One electron on the bare nuclei of imidazole

The 9 nuclei of C₃H₄N₂ are fixed by this idealized Z-matrix, in bohr and degrees:
C1
C2 C1 2.6
N3 C2 2.6 C1 105
C4 N3 2.6 C2 107 C1 0
N5 C4 2.5 N3 111 C2 0
H6 C1 2.05 C2 128 N3 180
H7 C2 2.05 C1 133 N5 180
H8 N3 1.9 C2 127 C1 180
H9 C4 2.05 N3 123 C2 180
One nonrelativistic electron in ℝ³ has H = −½Δ − Σ Zᵢ/rᵢ in atomic units. We enclose the deepest levels of this ion, C₃H₄N₂³⁵⁺.

Bounds are rounded outwards (lower ones down, upper ones up). Percentages come from the printed numbers.

Near a nucleus Z, the other 8 attract by Φ + U₁ + U₂ + …, where the multipole Uₗ has the angular mean square (Mₗrˡ)²/(2l+1), so M₁ is the field. Its 1s level should be near e = −Z²/2 − Φ. Distances are shown rounded, but all sums use them unrounded.
C1: Φ = 6/2.6 + 7/4.13 + 6/4.03 + 7/2.56 + 1/2.05 + 1/4.27 + 1/5.98 + 1/6.03 ≈ 9.283, so e ≈ −27.283. The fields, 1.1 from N5, 0.89 from C2, 0.41 from N3, 0.37 from C4 and 4 more, combine to M₁ = 1.67; M₂ = 0.546 and M₃ = 0.270.
C2: Φ = 6/2.6 + 7/2.6 + 6/4.18 + 7/4.26 + 1/4.19 + 1/2.05 + 1/4.04 + 1/6.14 ≈ 9.216, so e ≈ −27.216. The fields, 1.0 from N3, 0.89 from C1, 0.39 from N5, 0.34 from C4 and 4 more, combine to M₁ = 1.69; M₂ = 0.533 and M₃ = 0.255.
N3: Φ = 6/4.13 + 2×6/2.6 + 7/4.20 + 1/6.13 + 1/4.08 + 1/1.9 + 1/4.09 ≈ 8.914, so e ≈ −33.414. The fields, 0.89 from C2, 0.89 from C4, 0.40 from N5, 0.35 from C1 and 4 more, combine to M₁ = 1.54; M₂ = 0.524 and M₃ = 0.251.
C4: Φ = 6/4.03 + 6/4.18 + 7/2.6 + 7/2.5 + 1/5.98 + 1/6.13 + 1/4.02 + 1/2.05 ≈ 9.482, so e ≈ −27.482. The fields, 1.1 from N5, 1.0 from N3, 0.37 from C1, 0.34 from C2 and 4 more, combine to M₁ = 1.72; M₂ = 0.584 and M₃ = 0.302.
N5: Φ = 6/2.56 + 6/4.26 + 7/4.20 + 6/2.5 + 1/4.01 + 1/6.27 + 1/6.02 + 1/4.06 ≈ 8.640, so e ≈ −33.140. The fields, 0.96 from C4, 0.92 from C1, 0.40 from N3, 0.33 from C2 and 4 more, combine to M₁ = 1.90; M₂ = 0.483 and M₃ = 0.241.

Cutting space into disjoint balls and their exterior, with Neumann conditions, lowers every level. For a nucleus alone in a ball of radius d, the slopes of hydrogen's regular s and p solutions at Zd give floors, in units of Z²: N (d = 0.8) has its first two levels above −0.503×49 and −0.181×49; C (d = 0.9) has its first two levels above −0.504×36 and −0.183×36; H (d = 0.6) has no level under −2.557. In N3's ball the others attract by at most Σ Z/(distance − 0.8) ≈ 6/3.33 + 2×6/1.8 + 7/3.40 + 1/5.33 + 1/3.28 + 1/1.1 + 1/3.29, which rounds up to 12.3. The exterior's potential is harmonic, so it is lowest on some ball's surface. For each ball, here are that attraction, the floors under its first two levels, and the floor under the potential on its surface.
ball | others | first | second | surface
C1 | 13.4 | −31.6 | −20.0 | −20.1
C2 | 13.3 | −31.5 | −19.9 | −20.0
N3 | 12.3 | −37.0 | −21.2 | −21.1
C4 | 13.9 | −32.1 | −20.5 | −20.6
N5 | 11.8 | −36.5 | −20.7 | −20.6
H8 (the worst H) | 11.9 | −14.5 | – | −13.6
So at most 5 levels lie under ρ = −21.2, set by N3's second level, and the ground energy is at least −37, against −648 for the united atom.

With that count, Temple's lower bound lies about σ²/(−21.2 − e) under the energy of a trial function with variance σ². A plain 1s has σ² ≈ M₁²/Z² + 9M₂²/2Z⁴ + 45M₃²/Z⁶. The factor 1 + Σ Uₗ(1/(lZ²) + r/((l+1)Z)), over l ≤ L, cancels those multipoles and gains about 9M₁²/4Z⁴ + 15M₂²/2Z⁶ + 525M₃²/8Z⁸.
C1: σ² ≈ 1.67²/36 + 0.546²/288 + 0.270²/1037 ≈ 0.079, and with every remainder bounded it is at most 0.080, costing 0.080/6.08 = 0.013. Polarizing gains 0.0048 + 4.8×10⁻⁵ + 2.8×10⁻⁶, and leaves σ² ≤ 0.0017, 0.00031, 0.00022 for L = 1, 2, 3.
C2: σ² ≈ 1.69²/36 + 0.533²/288 + 0.255²/1037 ≈ 0.080, and with every remainder bounded it is at most 0.081, costing 0.081/6.02 = 0.013. Polarizing gains 0.0050 + 4.6×10⁻⁵ + 2.5×10⁻⁶, and leaves σ² ≤ 0.0017, 0.00031, 0.00023 for L = 1, 2, 3.
N3: σ² ≈ 1.54²/49 + 0.524²/534 + 0.251²/2614 ≈ 0.049, and with every remainder bounded it is at most 0.050, costing 0.050/12.2 = 0.0041. Polarizing gains 0.0022 + 1.8×10⁻⁵ + 7.2×10⁻⁷, and leaves σ² ≤ 0.00071, 7.0×10⁻⁵, 4.3×10⁻⁵ for L = 1, 2, 3.
C4: σ² ≈ 1.72²/36 + 0.584²/288 + 0.302²/1037 ≈ 0.083, and with every remainder bounded it is at most 0.085, costing 0.085/6.28 = 0.014. Polarizing gains 0.0051 + 5.5×10⁻⁵ + 3.6×10⁻⁶, and leaves σ² ≤ 0.0019, 0.00036, 0.00025 for L = 1, 2, 3.
N5: σ² ≈ 1.90²/49 + 0.483²/534 + 0.241²/2614 ≈ 0.074, and with every remainder bounded it is at most 0.075, costing 0.075/11.9 = 0.0063. Polarizing gains 0.0034 + 1.5×10⁻⁵ + 6.6×10⁻⁷, and leaves σ² ≤ 0.00066, 0.00012, 8.9×10⁻⁵ for L = 1, 2, 3.

Lehmann's method treats the 5 functions together: if (H−λ)(H−ρ) is negative on the span of m of them, m levels lie between λ and ρ. Terms between sites are bounded by Cauchy–Schwarz. This and Ritz's upper bounds take 0.7 s of interval arithmetic. The table has each level's enclosure without polarization, its widths before rounding as L grows, and the best enclosure.
level | near | L=0 | widths at L=1, 2, 3 | best | width/Φ
1 | N3 | [−33.4181, −33.4140] | 6×10⁻⁵, 5×10⁻⁶, 3×10⁻⁶ | [−33.416299, −33.416295] | 4×10⁻⁵%
2 | N5 | [−33.1460, −33.1396] | 5×10⁻⁵, 9×10⁻⁶, 6×10⁻⁶ | [−33.143103, −33.143095] | 9×10⁻⁵%
3 | C4 | [−27.496, −27.482] | 0.0003, 5×10⁻⁵, 4×10⁻⁵ | [−27.48738, −27.48734] | 0.0004%
4 | C1 | [−27.296, −27.282] | 0.0003, 7×10⁻⁵, 6×10⁻⁵ | [−27.28768, −27.28761] | 0.0008%
5 | C2 | [−27.230, −27.216] | 0.0003, 7×10⁻⁵, 6×10⁻⁵ | [−27.22116, −27.22109] | 0.0008%

The N levels spread over at least 0.273, from N3 up to N5. The C levels spread over at least 0.266, from C4 up to C2. To more digits C4's e is in [−27.4821195, −27.4821194], so level 3 lies between 0.00522 and 0.00527 below it. The balls' −37 was 11% too low.